Rydberg blockade on a king's graph with vacancies (15 atoms), at detuning Δ = 2

15 atoms sit on a square grid of spacing 1 (dots are empty):
  1  2  3  .  4
  .  5  6  7  8
  9 10 11 12 13
  . 14 15  .  .
A radius of 1.6 blockades 35 pairs. No such pair may be doubly excited. In units of half the Rabi frequency, H = −Σ σˣᵢ − Δk on the allowed configurations, where k counts excited atoms and Δ = 2. Bound the lowest energy E₀.

Bounds, including those on Hψ/ψ, ⟨k⟩ and the cliques' levels, are rounded outwards (lower ones down, upper ones up). Widths come from the printed bounds.

Keeping the blockade only inside the cliques {1}, {2,3,5,6}, {4}, {7,8,12,13}, {9}, {10,11,14,15} enlarges the space, which can only lower the energy. Each clique is then a superatom whose drive grows as √size, with lowest level −(2 + √(4 + 4×4))/2 > −3.237 and −(2 + √(4 + 4×1))/2 > −2.415, so E₀ ≥ −3×3.237 − 3×2.415 = −16.956.

Off-diagonal elements are ≤ 0, so E₀ ≥ min Hψ/ψ for any ψ > 0 (Barta). The N(k) configurations with k excitations leave at most F(k) atoms free to be excited. Take ψ = 1.15ᵏ. Then Hψ/ψ (last column) is lowest for an excited set that leaves the most free:
k | N | such a set | its free atoms | F | −k/1.15 − 2k − 1.15F ≥
0 | 1 | {} | {1…15} | 15 | −17.25
1 | 15 | {1} | {3,4,6…15} | 12 | −16.67
2 | 70 | {4,13} | {1,2,3,5,6,9,10,11,14,15} | 10 | −17.24
3 | 126 | {1,3,4} | {9…15} | 7 | −16.66
4 | 88 | {1,3,4,13} | {9,10,11,14,15} | 5 | −17.23
5 | 27 | {1,3,4,9,13} | {11,15} | 2 | −16.65
6 | 3 | {1,3,4,9,11,13} | {} | 0 | −17.22
So this ψ gives E₀ ≥ −17.25. From above, ψ = 2.8ᵏ weights the rows by N×7.84ᵏ ≈ 1, 118, 4303, 60,718, 332,466, 799,731, 696,655. The unrounded weights give ⟨k⟩ ≥ 5.1211, so E₀ ≤ −(2 + 2/2.8)⟨k⟩ ≤ −13.90.

Now let ψ be any function of k. Barta gives E₀ ≥ −16.94 if every ratio r(k) = ψ(k+1)/ψ(k) has F(k)r(k) ≤ 16.94 − 2k − k/r(k−1). Rounding each down:
  r(0) = 16.94/15 → 1.129
  r(1) = (16.94 − 2 − 1/1.129)/12 → 1.171
  r(2) = (16.94 − 4 − 2/1.171)/10 → 1.123
  r(3) = (16.94 − 6 − 3/1.123)/7 → 1.181
  r(4) = (16.94 − 8 − 4/1.181)/5 → 1.11
  r(5) = (16.94 − 10 − 5/1.11)/2 → 1.217
and finally 16.94 − 12 − 6/1.217 ≈ 0.0098 ≥ 0. This is a tridiagonal eigenproblem with squared off-diagonals (k+1)F(k) = 15, 24, 30, 28, 25, 12. Rayleigh's upper bound replaces F(k) by its mean (k+1)N(k+1)/N(k), giving 15, 2²×70/15 ≈ 18.7, 3²×126/70 ≈ 16.2, 4²×88/126 ≈ 11.2, 5²×27/88 ≈ 7.67, 6²×3/27 ≈ 4.00.

Or each excited atom brings its own factor:
atoms | neighbours | factor | true occupation ≈
1 | 1: {2,5} | 1.91 | 0.84
4 | 4: {7,8} | 1.94 | 0.84
9 | 9: {5,10,14} | 1.85 | 0.83
13 | 13: {7,8,12} | 1.84 | 0.84
2 | 2: {1,3,5,6} | 0.31 | 0.004
3 | 3: {2,5,6,7} | 1.39 | 0.60
8 | 8: {4,7,12,13} | 0.33 | 0.003
14 | 14: {9,10,11,15} | 0.44 | 0.005
15 | 15: {10,11,12,14} | 1.34 | 0.57
10 | 10: {5,6,9,11,14,15} | 0.44 | 0.003
12 | 12: {6,7,8,11,13,15} | 0.63 | 0.003
5 | 5: {1,2,3,6,9,10,11} | 0.31 | 0.0002
6 | 6: {2,3,5,7,10,11,12} | 1.31 | 0.20
7 | 7: {3,4,6,8,11,12,13} | 0.32 | 0.0001
11 | 11: {5,6,7,10,12,14,15} | 1.27 | 0.21
Of the 330 configurations, none is worse than the first of these three:
  {1,3,4,13} excited, {9,10,11,14,15} free: −8 − 1/1.91 − 1/1.39 − 1/1.94 − 1/1.84 − 1.85 − 2×0.44 − 1.27 − 1.34 ≥ −15.642
  {2,7,9,15} excited, none free: −8 − 1/0.31 − 1/0.32 − 1/1.85 − 1/1.34 ≥ −15.638
  {1,4,6,9,13,15} excited, none free: −12 − 1/1.91 − 1/1.94 − 1/1.31 − 1/1.85 − 1/1.84 − 1/1.34 ≥ −15.633
So E₀ ≥ −15.642, against −17.25 with one factor.

Barta's and Rayleigh's bounds, each optimized separately, with parameters counted after symmetry and widths relative to the 3.0048 that driving provably gains below −12:
  ψ(k), from the two tridiagonal eigenvalues (6 parameters): [−16.9366, −13.9427], 99.6%
  a factor per excited atom (15 parameters): [−15.6292, −14.9818], 22%
  × a function of k (20 parameters): [−15.3670, −14.9832], 13%
  × a factor per free atom (32 parameters, 0.2 s): [−15.0716, −15.0027], 2.3%
  × pair factors at distance 2 in the blockade graph (67 parameters, 0.9 s): [−15.0509, −15.0032], 1.6%
  eigenvector (all 330 configurations): [−15.0049, −15.0048]

Eigenvectors also give E₀ ≥ −13.7918 at Δ = 1.75 and −16.2598 at 2.25. By concavity in Δ, the ground state's ⟨k⟩ lies between 4(15.0048 − 13.7918) = 4.852 and 4(16.2598 − 15.0048) = 5.02.